Anisotropic Rabi model: which of two sectors lies lower

A doublet (σz = ±1, σ₊ = σ₋† = |↑⟩⟨↓|) couples to an untruncated oscillator a. In units of a's quantum,
H = a†a + 2.5σz + 0.8(aσ₊ + a†σ₋) + (a†σ₊ + aσ₋).
E₁ is the lowest energy among the states that H connects to |0,↓⟩ (no quanta), and E₂ the same for |0,↑⟩. Enclose E₂ − E₁.

Bounds are rounded outwards (lower ones down, upper ones up), and pivots are rounded down. Gaps come from the printed numbers.

First sector. aσ₊ annihilates |0,↓⟩, and a†σ₊ and a†σ₋ alternately generate |0,↓⟩, |1,↑⟩, |2,↓⟩, |3,↑⟩, |4,↓⟩, …. In this chain d(n) = ⟨n|H|n⟩ and β(n) = ⟨n−1|H|n⟩², counting sites from 0.
|2j,↓⟩: d(2j) = 2j − 2.5, β(2j) = 0.64(2j).
|2j+1,↑⟩: d(2j+1) = (2j+1) + 2.5 = 2j + 3.5, β(2j+1) = 2j+1.
Thus d = −2.5, 3.5, −0.5, 5.5, 1.5, 7.5, 3.5, 9.5, … and β = 0, 1, 1.28, 3, 2.56, 5, 3.84, 7, ….

Second sector. aσ₋ annihilates |0,↑⟩, and a†σ₋ and a†σ₊ alternately generate |0,↑⟩, |1,↓⟩, |2,↑⟩, |3,↓⟩, |4,↑⟩, ….
|2j,↑⟩: d(2j) = 2j + 2.5, β(2j) = 2j.
|2j+1,↓⟩: d(2j+1) = (2j+1) − 2.5 = 2j − 1.5, β(2j+1) = 0.64(2j+1).
Thus d = 2.5, −1.5, 4.5, 0.5, 6.5, 2.5, 8.5, 4.5, … and β = 0, 0.64, 2, 1.92, 4, 3.2, 6, 4.48, ….

In the first sector, ψ = (50, −9, 6, −1) has Σψ² = 2618 and Σdψ² = −6250 + 283.5 − 18 + 5.5 = −5979, and the links subtract 2(450√1 + 54√1.28 + 6√3) ≥ 1042.9, so ⟨H⟩ ≤ (−5979 − 1042.9)/2618 ≤ −2.682. For any weight q > 0, a link can lower the energy by at most qψ(n)² + (β/q)ψ(n−1)², by a completed square. So H ≥ diag R, with R(n) = d(n) − q(n) − β(n+1)/q(n+1) and q(0) = 0. In the second sector, q(2j) = 0.8(2j) and q(2j+1) = 0.4(2j+1) give
R(2j) = 2j + 2.5 − 0.8(2j) − 1.6 = 0.4j + 0.9,
R(2j+1) = 2j − 1.5 − 0.4(2j+1) − 1.25 = 1.2j − 3.15.
Beyond site 4, R(n) ≥ R(5) = −0.75 ≥ x = −2.007, so there the pivots of H − x, eliminated inwards by p(n) = d(n) − x − β(n+1)/p(n+1), are at least q(n). From q(5) = 2, rounding down:
p(4): 8.507 − 3.2/2 → 6.907
p(3): 2.507 − 4/6.907 → 1.927
p(2): 6.507 − 1.92/1.927 → 5.51
p(1): 0.507 − 2/5.51 → 0.144
p(0): 4.507 − 0.64/0.144 → 0.062
All are positive, so E₂ ≥ −2.007 > −2.682 ≥ E₁.

Conversely, for E₂, ψ = (9, −50, 13, −9, 2) has Σψ² = 2835 and Σdψ² = 202.5 − 3750 + 760.5 + 40.5 + 26 = −2720.5, and the links subtract 2(450√0.64 + 650√2 + 117√1.92 + 18√4) ≥ 2954.7, so ⟨H⟩ ≤ (−2720.5 − 2954.7)/2835 ≤ −2.001. For E₁, q(2j) = 0.625(2j) and q(2j+1) = 0.625(2j+1) give
R(2j) = 2j − 2.5 − 0.625(2j) − 1.6 = 0.75j − 4.1,
R(2j+1) = 2j + 3.5 − 0.625(2j+1) − 1.024 = 0.75j + 1.851.
Beyond site 3, R(n) ≥ R(4) = −2.6 ≥ x = −2.685, and from q(4) = 2.5:
p(3): 8.185 − 2.56/2.5 → 7.161
p(2): 2.185 − 3/7.161 → 1.766
p(1): 6.185 − 1.28/1.766 → 5.46
p(0): 0.185 − 1/5.46 → 0.001
Hence 0.675 ≤ E₂ − E₁ ≤ −2.001 + 2.685 = 0.684.

With more digits, and the two gaps' sum relative to the splitting of about 0.680:
last site kept | E₁ | E₂ | both gaps/splitting | decided | time
1 | [−3.35, −2.66] | [−2.87, −1.65] | 2.8 | no | 6 ms
2 | [−2.737, −2.678] | [−2.046, −1.953] | 0.22 | yes | 6 ms
3 | [−2.68323, −2.68255] | [−2.038, −1.992] | 0.069 | yes | 6 ms
4 | [−2.68321, −2.68293] | [−2.0052, −2.0020] | 0.0051 | yes | 7 ms
6 | [−2.6829929, −2.6829912] | [−2.003472, −2.003429] | 6.6e-5 | yes | 9 ms
So 0.679519 ≤ E₂ − E₁ ≤ 0.679564 from the last row, against 1 without the coupling. The last row's upper states have ⟨a†a⟩ ≈ 0.0604 and ⟨σz⟩ ≈ −0.935, against ⟨a†a⟩ ≈ 1.09 and ⟨σz⟩ ≈ −0.825 (uncertified).

With the couplings scaled by λ:
λ | E₂ − E₁
0.25 | [0.979, 0.980]
0.5 | [0.918, 0.919]
0.75 | [0.818, 0.819]
1 | [0.679, 0.680]
1.25 | [0.505, 0.506]
1.5 | [0.309, 0.310]
2 | [0.0329, 0.0330]